Certifying the spin gap of a C₁₀H₈ dianion with one square and one hexagon in the Hubbard model

The neutral parent is C₁₀H₈, with the SMILES C=C1C=C2C=CC2=CC1=C. Its 10 carbons, numbered in that order, have one π orbital each, and the 11 bonds are 1–2–…–10, 2–9 and 4–7. The Hamiltonian is H = −t Σ hᵢⱼ + U Σ nᵢ↑nᵢ↓, where hᵢⱼ = Σσ (c†ᵢσ cⱼσ + h.c.) hops along a bond. Here t = 1 and U = 1, so energies are in units of t.

For 12 π electrons in this finite lattice model, E(S) is the lowest energy with total spin S. Which spin lies lowest, and by how much?

Bounds are rounded outwards (lower ones down, upper ones up). Gaps and ratios come from the rounded numbers.

The Hückel levels are ±2.414, ±1.802, ±1.247, ±0.445 and ±0.414, so 12 free electrons close a shell below a gap of 0.031. Atom by atom, the frontier orbitals are (0.52, −0.21, −0.21, 0.30, −0.21, −0.21, 0.30, −0.21, −0.21, 0.52) at 0.414 and (0.27, −0.12, −0.33, 0.27, 0.48, −0.48, −0.27, 0.33, 0.12, −0.27) at 0.445. The table has the first four of the five possible spins.

S | multiplets | free electrons | E(S) ≤ (Lanczos vector)
0 | 13,860 | −11.82 | −8.3831
1 | 20,790 | −11.79 | −8.4211
2 | 8,250 | −10.12 | −7.0694
3 | 1,155 | −7.88 | −5.2580

The trial states suggest Δ = E(0) − E(1) ≈ 0.0380, but a positive lower bound on Δ needs a lower bound on E(0) above −8.4211. We minimize ⟨H⟩ over moments for which ⟨A†B⟩ is a positive semidefinite matrix, and verify the dual solution in interval arithmetic. The sector enters as ⟨A†Z⟩ = 0 for Z = Σnᵢ − 12 and the total Sᶻ − S and S⁺, which annihilate a multiplet's top state. Moments are averaged over the symmetry (1↔10, 2↔9, 3↔8, 4↔7, 5↔6). Rung 0 draws A and B from 1, cᵢσ, nᵢ, nᵢ↑nᵢ↓, cᵢ↑cᵢ↓ and the spins Sᵢ, and each later rung adds a family, all together with adjoints, spin-rotated images and i ↔ j.

rung | added | moments | seconds | E(0) ≥ | E(1) ≥ | Δ ≥ | Δ ≤
0 | – | 180 and 325 | 0.3 | −9.8164 | −9.7856 | −1.3953 | 1.4025
1 | nᵢ↓cᵢ↑ on the 10 atoms | 250 and 465 | 0.4 | −8.7732 | −8.5636 | −0.3521 | 0.1805
2 | Sᶻᵢcⱼ↑ + S⁻ᵢcⱼ↓ on the 11 bonds | 532 and 1053 | 1.9 | −8.5811 | −8.4875 | −0.1600 | 0.1044
3 | Sᶻᵢcₖ↑ + S⁻ᵢcₖ↓ on the 14 pairs i, k two bonds apart | 1141 and 2409 | 15 | −8.5245 | −8.4641 | −0.1034 | 0.0810
4 | c†ⱼ↓cᵢ↑cᵢ↓ on the 11 bonds | 1763 and 3713 | 34 | −8.5178 | −8.4571 | −0.0967 | 0.0740
5 | c†ᵢσ cⱼσ′ and cᵢσ cⱼσ′ on the 11 bonds | 2007 and 4373 | 47 | −8.5032 | −8.4476 | −0.0821 | 0.0645

No rung proves Δ > 0: the last leaves 0.1201 between the bounds on E(0), which is 3.2 times the expected gap. The differences of each rung's two lower bounds, −0.2096, −0.0936, −0.0604, −0.0607 and −0.0556 from rung 1 on, are only estimates, and rungs 1, 2, 3, 4 and 5 have the sign opposite to the trial states'.

Fixing Sᶻ = 0 alone could never prove this order, since the triplet has such a component too. At rung 2 the bound with no condition on the spin is −8.5811, against −8.5811 for S = 0.

Some uncertified moments at rung 5, beside the symmetry-averaged trial states', are:

moment | S = 0, optimum | S = 0, trial | S = 1, optimum | S = 1, trial
⟨Sᶻ₁⟩ | 0.000 | 0.000 | 0.196 | 0.199
⟨Sᶻ₂⟩ | 0.000 | 0.000 | 0.011 | 0.009
⟨Sᶻ₃⟩ | 0.000 | 0.000 | 0.078 | 0.078
⟨Sᶻ₄⟩ | 0.000 | 0.000 | 0.077 | 0.076
⟨Sᶻ₅⟩ | 0.000 | 0.000 | 0.138 | 0.138
⟨h₁₂⟩ | 1.289 | 1.284 | 1.290 | 1.295
⟨h₂₃⟩ | 1.075 | 1.105 | 1.073 | 1.075
⟨h₂₉⟩ | 0.812 | 0.778 | 0.806 | 0.798
⟨h₃₄⟩ | 1.216 | 1.184 | 1.221 | 1.229
⟨h₄₅⟩ | 0.887 | 0.842 | 0.902 | 0.901
⟨h₄₇⟩ | 0.744 | 0.783 | 0.723 | 0.719
⟨h₅₆⟩ | 1.151 | 1.240 | 1.126 | 1.132
electrons per orbital at −0.414 | 1.985 | 1.976 | 1.977 | 1.985
electrons per orbital at 0.414 | 1.078 | 1.240 | 1.004 | 1.005
electrons per orbital at 0.445 | 0.917 | 0.774 | 1.003 | 1.005
electrons per orbital at 1.247 | 0.029 | 0.028 | 0.032 | 0.019

For other values of U the first rungs give these lower bounds on Δ.

U | E(1) ≤ | E(0) ≤ | difference | rung 1 | rung 2 | rung 3
2 | −5.318 | −5.283 | 0.035 | −0.696 | −0.324 | −0.226
4 | 0.226 | 0.226 | 0.000 | −1.293 | −0.597 | −0.449
8 | 9.742 | 9.719 | −0.023 | −1.944 | −0.860 | −0.676
16 | 26.745 | 26.740 | −0.005 | −2.337 | −1.004 | −0.794